Exact dimer ground states of a spin-(3/2, 3/2, ½) chain with one dimer and a lone spin per cell

Each cell n ∈ ℤ has spins aₙ, bₙ and cₙ of lengths 3/2, 3/2 and ½ (ħ = 1), in that order. With Tₙ = aₙ + bₙ,

H = D + λV, D = Σₙ 0.5 Tₙ², V = Σₙ [bₙ·Tₙ₊₁ − cₙ·Tₙ₊₁ + cₙ·Tₙ].

Singlets on these dimers have energy 0. Bracket the range −λ₋ ≤ λ ≤ λ₊ in which no state is lower.

Bounds are rounded outwards (lower ones down, upper ones up). Percentages come from the printed bounds.

If C is a spin, or a sum of spins, outside a dimer of total spin T, and has length at most ℓ, then −r T²/2 ≤ C·T ≤ ℓ T²/2, with r = 1 for ℓ = ½ and ℓ + 1 otherwise, the triplet being the worst case. H ≥ 0 as long as each dimer's term in D pays for its terms in λV.

For λ > 0, the terms of V, grouped by dimer, obey (bₙ₋₁ + cₙ)·Tₙ − cₙ₋₁·Tₙ ≥ −(3 + 1/2) Tₙ²/2, so λ₊ ≥ 2/7. H is also the sum of the translates of

(1/6) T₁² + (1/3) T₂² + λ[b₁·T₂ − c₁·T₂ + c₁·T₁],

which on a₁…b₂ first turns negative at |λ| = 1/3 for total spin ½, 1/3 for 3/2, 0.4649 for 5/2 and 0.6097 for 7/2 (and no sooner for any other), so λ₊ ≥ 1/3.

Any state with ⟨λV⟩ < 0 wins once |λ| > ⟨D⟩/|⟨V⟩|. Trial states that gained little or nothing are left out. As a product state that repeats every cell, couple a₁ + c₁ (spin 2) with b₁ to total spin ½, pointing up, so that ⟨a₁·b₁⟩ = −27/8, ⟨b₁·c₁⟩ = −9/8, ⟨aᶻ₁⟩ = 3/4, ⟨cᶻ₁⟩ = 1/4 and ⟨bᶻ₁⟩ = −1/2. Per cell this has ⟨D⟩ = 3/8 and ⟨V⟩ = −9/16, so λ₊ ≤ 2/3. The best state of a finite run, with singlets and unpolarized lone spins elsewhere, gives λ₊ ≤ 0.6090 on a₁…b₂ (total spin 3/2), 0.4427 on a₁…c₂ (1) and 0.4309 on c₁…c₃ (3/2). Matrix-product states of bond dimension χ give λ₊ ≤ 0.9130/2.1458 ≤ 0.4255 (χ = 4), 0.7764/1.9874 ≤ 0.3907 (χ = 8), 0.6676/1.7828 ≤ 0.3745 (χ = 16) and 0.6631/1.7774 ≤ 0.3731 (χ = 32). Sharing each term among its copies in a cluster, equally or optimally, gives these lower bounds on λ₊:

best cluster tried of each length | equal shares | optimized | short of 0.3731 by | time
a₁…b₂ | 0.304 | 1/3 | 11% | 0.05 s
c₁…b₃ | 0.319 | 0.333 | 11% | 0.1 s
b₁…b₃ | 0.230 | 0.342 | 8.3% | 0.7 s
b₁…c₃ | 0.285 | 0.343 | 8.1% | 4 s

So 0.343 ≤ λ₊ ≤ 0.3731. The lower bound comes from the row b₁…c₃, and the upper from the state with χ = 32, by separate certificates that are not printed.

For λ < 0, the terms of −V, grouped by dimer, obey cₙ₋₁·Tₙ − (bₙ₋₁ + cₙ)·Tₙ ≥ −(1 + 2) Tₙ²/2, so λ₋ ≥ 1/3. H is also the sum of the translates of

0.1 T₁² + 0.4 T₂² + λ[b₁·T₂ − c₁·T₂ + c₁·T₁],

which on a₁…b₂ first turns negative at |λ| = 0.3892 for total spin ½, 0.4000 for 3/2, 0.5475 for 5/2 and 0.6645 for 7/2 (and no sooner for any other), so λ₋ ≥ 0.389.

As a product state that repeats every cell, couple c₁ + b₂ (spin 2) with a₂ to total spin ½, pointing up, so that ⟨c₁·a₂⟩ = −9/8, ⟨a₂·b₂⟩ = −27/8, ⟨cᶻ₁⟩ = 1/4, ⟨bᶻ₂⟩ = 3/4 and ⟨aᶻ₂⟩ = −1/2. Per cell this has ⟨D⟩ = 3/8 and ⟨V⟩ = 5/8, so λ₋ ≤ 3/5. Finite runs give λ₋ ≤ 0.5776 on a₁…b₂ (total spin ½), 0.4834 on a₁…c₂ (1) and 0.4597 on c₁…c₃ (½). Matrix-product states give λ₋ ≤ 0.4736/1.0764 ≤ 0.44 (χ = 8), 0.4669/1.0681 ≤ 0.4372 (χ = 16) and 0.4676/1.0726 ≤ 0.436 (χ = 32). The shares printed above for a₁…b₂ are rounded, so its optimized bound below is higher. Clusters give these lower bounds on λ₋:

best cluster tried of each length | equal shares | optimized | short of 0.436 by | time
a₁…b₂ | 0.288 | 0.390 | 11% | 0.04 s
c₁…b₃ | 0.351 | 0.397 | 8.9% | 0.07 s
b₁…b₃ | 0.307 | 0.404 | 7.3% | 1 s
b₁…c₃ | 0.361 | 0.405 | 7.1% | 4 s

So 0.405 ≤ λ₋ ≤ 0.436. The lower bound comes from the row b₁…c₃, and the upper from the state with χ = 32, by separate certificates that are not printed.